Frustrating spins 1/2 and 1 on an elongated hexagonal pyramid

Sites 1…12 have spin s = 1/2; site 13 has spin s = 1. H = Σ J Sᵢ·Sⱼ over 24 bonds:
J = 1 on 1–7, 1–13, 2–8, 2–13, 3–9, 3–13, 4–10, 4–13, 5–11, 5–13, 6–12, 6–13
J = x on 1–2, 1–6, 2–3, 3–4, 4–5, 5–6, 7–8, 7–12, 8–9, 9–10, 10–11, 11–12
As x rises from 0, bound the first point x* at which the ground state's total spin changes.

Bounds are rounded outwards (lower ones down, upper ones up), and the intercepts and slopes of the states' lines are rounded up. Percentages come from the printed bounds.

Write H = A + xB. For x ≤ 0, Lieb–Mattis applies to the sublattices {1…6} and {7…13}, of spins 6×1/2 = 3 and 6×1/2 + 1 = 4, so S = 1. Let E be the lowest energy with S = 1, and F that of the other 7 sectors. Certified diagonalization (0.4 s) gives, at x = 0:
S | multiplets | energy ≥ | slope ⟨B⟩ ≤
0 | 297 | −6.218 | 0.061
1 | 704 | −6.776 | 1.840
2 | 726 | −5.928 | 2.435
3 | 483 | −4.965 | 2.794
4 | 219 | −3.903 | 2.971
The 3 sectors left out have energy ≥ −2.742.

Split B into solvable pieces, with S(…) summing spins:
  0.5 S₁·S(2,6) ≥ −0.5×(1/2)×(1 + 1) = −0.5; likewise S₂·S(1,3), S₃·S(2,4), S₄·S(3,5), S₅·S(4,6) and S₆·S(1,5)
  0.5 S₇·S(8,12) ≥ −0.5×(1/2)×(1 + 1) = −0.5; likewise S₈·S(7,9), S₉·S(8,10), S₁₀·S(9,11), S₁₁·S(10,12) and S₁₂·S(7,11)
Pairs in several pieces get their full J: 2×0.5 = 1 on 1–2, 7–8 (and pairs equivalent by symmetry). So B ≥ −6×0.5 − 6×0.5 = −6. By Weyl, F ≥ −6.218 − 6x while E's state at x = 0 gives E ≤ −6.775 + 1.84x, so x* ≥ 0.557/7.84 ≥ 0.0710.

E and F are concave, so they lie above their chords and below their states' lines ⟨A⟩ + x⟨B⟩. The spin holds while one of E's lines is under F's chords, and has changed once one of F's lines is under E's chords. A coarse scan first finds the spin changed at x = 0.5, so start there.
x = 0.5: E ≥ −6.376 with line −6.013 − 0.724x, and F ≥ −6.599 (S = 0) with line −5.659 − 1.877x.
  −6.775 + 1.84x minus F's chord is −0.557 at 0 and 0.744 at 0.5, so x* ≥ 0.5×0.557/1.301 ≥ 0.21.
  −5.659 − 1.877x minus E's chord is 1.117 at 0 and −0.2215 at 0.5, so x* ≤ 0.5×1.117/1.3385 ≤ 0.42.
x = 0.3: E ≥ −6.378 with line −6.574 + 0.656x, and F ≥ −6.325 (S = 0) with line −6.057 − 0.891x.
  [0, 0.3] is safe: at worst, at 0.3, −6.377 < −6.325.
  −6.574 + 0.656x minus F's chord is −0.0522 at 0.3 and 0.353 at 0.5, so x* ≥ 0.3 + 0.2×0.0522/0.4052 ≥ 0.325.
  −6.057 − 0.891x minus E's chord is 0.0537 at 0.3 and −0.1265 at 0.5, so x* ≤ 0.3 + 0.2×0.0537/0.1802 ≤ 0.360.
x = 0.38: E ≥ −6.345 with line −6.406 + 0.165x, and F ≥ −6.411 (S = 0) with line −5.93 − 1.263x.
  −6.574 + 0.656x minus F's chord is −0.0522 at 0.3 and 0.08628 at 0.38, so x* ≥ 0.3 + 0.08×0.0522/0.13848 ≥ 0.330.
  −6.057 − 0.891x minus E's chord is 0.0537 at 0.3 and −0.05058 at 0.38, so x* ≤ 0.3 + 0.08×0.0537/0.10428 ≤ 0.342.
x = 0.335: E ≥ −6.3582 with line −6.5092 + 0.4511x, and F ≥ −6.3584 (S = 0) with line −6.007 − 1.0488x.
  −6.5092 + 0.4511x minus F's chord is −0.04887 at 0.3 and 0.0003185 at 0.335, so x* ≥ 0.3 + 0.035×0.04887/0.0491885 ≥ 0.3347.
  −6.007 − 1.0488x minus E's chord is 0.05636 at 0.3 and −0.000148 at 0.335, so x* ≤ 0.3 + 0.035×0.05636/0.056508 ≤ 0.3350.

So 0.3347 ≤ x* ≤ 0.3350. The width is 0.090% of the lower end, and Weyl's bound reached 21% of that end. To first order in x, S = 0 would cross at (−6.218 + 6.776)/(1.84 − 0.061) ≈ 0.314. Classical spins start to cant near 0.146. Further diagonalization finds a ground state with S = 0 at x = 0.336, 0.5, 1, 1.5 and 2; S = 1 at x = 3, 5 and 10.